A donor in a parabolic dot

The confinement has ω_x = 0.1, ω_y = 0.25 and ω_z = 1. In effective atomic units and without spin, H = ½p² + 0.005x² + 0.03125y² + ½z² − 1/r. Enclose E, the lowest level with odd parity under x → −x, even parity under y → −y and odd parity under z → −z, in the 3D continuum.

Bounds, including intermediate ones, are rounded outwards (lower ones down, upper ones up). Gaps and percentages come from the printed numbers.

Expanded, H = H₀ − 1/r with H₀ = ½p² + 0.005x² + 0.03125y² + ½z². Its normal modes have Ω = 0.1 along x, with one quantum of 0.1 for the odd parity; Ω = 0.25 along y; Ω = 1 along z, with one quantum of 1 for the odd parity. So its spectrum in the sector starts at E₀ = 1.775.

Dropping the harmonic terms leaves the Coulomb level n = 3, so E ≥ −1/18. Giving 0.115p² to the attraction puts its level n = 3 at −(1/18)/0.23. Then H₀ − 0.115p² starts at 1.775·√0.77 ≥ 1.5575. Together, E ≥ 1.3159. From above, the trial function r² e^(−λr) with nℓ, abs(m) = 3d, 1 has ⟨H⟩ = 0.5λ² − (1/3)λ + 3.0925/λ², and λ = 1.7 gives E ≤ 1.9485.

To prove E ≥ ε, show that H − ε has no negative eigenvalue. For a share t of the kinetic energy, write H − ε = [t(p² + λ²)/2 − 1/r] + W. The bracket is diagonal in the Sturmians, which are Coulomb functions with the common exponent λ and ⟨1/r⟩ = 1. Its entries are tλn − 1, with n = radial nodes + ℓ + 1, so only the first few are negative. If W ≥ 0, then W ≥ WP(PWP)⁻¹PW for any projector P (Aronszajn), and with P on a few Sturmians that leaves a finite matrix. For one function φ, with w = ⟨s, Wφ⟩ on each Sturmian s, the determinant changes sign, so that one negative eigenvalue is lifted, if ⟨φ, Wφ⟩ + Σw²/(tλn − 1) < 0. Sturmians left out of a table have w = 0.

Take t = 0.16, λ = 1.8 and ε = 1.367. Then H₀ − 0.08p² starts at 1.775·√0.84 ≥ 1.6268. That is at least ε + tλ²/2 = 1.6262, so W ≥ 0. For the single Sturmian φ with nℓ, abs(m) = 3d, 1,
  Wφ = [4.536/r − 2.987 + 0.005x² + 0.03125y² + ½z²]φ.
The table has each operator's element between s and φ at λ = 1. By scaling, w is their sum with the weights −2.987/1.8 ≈ −1.65944, 0.005/1.8³ ≈ 8.57339e-4, 0.03125/1.8³ ≈ 0.00535837 and 0.5/1.8³ ≈ 0.0857339, plus 4.536 for s = φ.
s (nℓ, abs(m)) | overlap | x² | y² | z² | w | tλn − 1 | w²/(tλn − 1)
3d, 1 | 3 | 18 | 6 | 18 | 1.148 | −0.136 | −9.690
4d, 1 | −√6/2 | −9√6 | −3√6 | −9√6 | 0.08408 | 0.152 | 0.04651
5d, 1 | 0 | 18√21/7 | 6√21/7 | 18√21/7 | 1.041 | 0.44 | 2.463
5g, 3 | 0 | 15√2/2 | −15√2/2 | 0 | −0.04774 | 0.44 | 0.0052
5g, 1 | 0 | −45√14/14 | −15√14/14 | 30√14/7 | 1.343 | 0.44 | 4.099
6d, 1 | 0 | −9√14/14 | −3√14/14 | −9√14/14 | −0.2126 | 0.728 | 0.06209
6g, 3 | 0 | −3√5/2 | 3√5/2 | 0 | 0.01510 | 0.728 | 3.1e-4
6g, 1 | 0 | 9√35/14 | 3√35/14 | −6√35/7 | −0.4247 | 0.728 | 0.2478
The last column and ⟨φ, Wφ⟩ = 1.148 add up to −1.6 < 0. That lifts the bracket's only negative entry, so E ≥ 1.367.

Now P takes all Sturmians with n ≤ N. The upper bound is Rayleigh–Ritz's in the same shells, with its own λ, and both are checked in interval arithmetic.
N | functions | λ | t | lower | upper | gap/binding | seconds, given λ
3 | 1 | 1.9 | 0.145 | 1.369 | 1.95 | 1.8 | 0.01
4 | 2 | 2.5 | 0.098 | 1.373 | 1.86 | 1.5 | 0.009
5 | 5 | 2 | 0.123 | 1.416 | 1.60 | 0.57 | 0.01
7 | 14 | 2 | 0.118 | 1.430 | 1.502 | 0.22 | 0.02
9 | 30 | 2.5 | 0.082 | 1.4436 | 1.472 | 0.088 | 0.01
12 | 70 | 2.5 | 0.081 | 1.4484 | 1.4566 | 0.025 | 0.02
16 | 168 | 2.5 | 0.0805 | 1.45046 | 1.45130 | 0.0026 | 0.1
22 | 440 | 3 | 0.06004 | 1.450674 | 1.450701 | 8.3e-5 | 2
The binding energy obeys 0.324299 ≤ E₀ − E ≤ 0.324326, and relative gaps use its lower end. The earlier lower bounds fall short of the best upper one by 464% (free atom), 42% (shared kinetic energy) and 26% (one-function projection). For a host like CdTe (mass 0.1, permittivity 10) the energy unit is 27.2 meV, so this level lies about 8.82 meV below E₀.

Keeping only the lowest angular momenta, at N = 16 and the same λ, with t searched afresh:
max ℓ | its weight in ψ at N = 22 (uncertified) | lower | upper
2 | 0.6274 | 1.383 | 1.82
4 | 0.2622 | 1.424 | 1.58
6 | 0.0803 | 1.440 | 1.495
8 | 0.0222 | 1.4467 | 1.467
10 | 0.0059 | 1.4491 | 1.4563

The best Ritz function's moments (uncertified), with the first trial's in brackets, are ⟨1/r⟩ ≈ 0.370 (0.567), ⟨x²⟩ ≈ 7.67 (2.08), ⟨y²⟩ ≈ 1.59 (0.692) and ⟨z²⟩ ≈ 1.46 (2.08).

Varying a factor on the confining frequencies:
factor | E₀ | binding at least | at most
0.3 | 0.5325 | 0.19827 | 0.19828
0.7 | 1.2425 | 0.27884 | 0.27888
1 | 1.775 | 0.32429 | 0.32433
1.4 | 2.485 | 0.37516 | 0.37538

The sector's lowest level of H + gz² is concave in g, and its slope is the mean ⟨z²⟩. So the chords between lower bounds at ±g and E ≤ 1.450701 enclose that mean.
g | lower at g | lower at −g | mean ≥ | ≤
0.002 | 1.453592 | 1.447751 | 1.445 | 1.475
0.0001 | 1.450820 | 1.450528 | 1.19 | 1.73
0.00002 | 1.450704 | 1.450645 | 0.1 | 2.8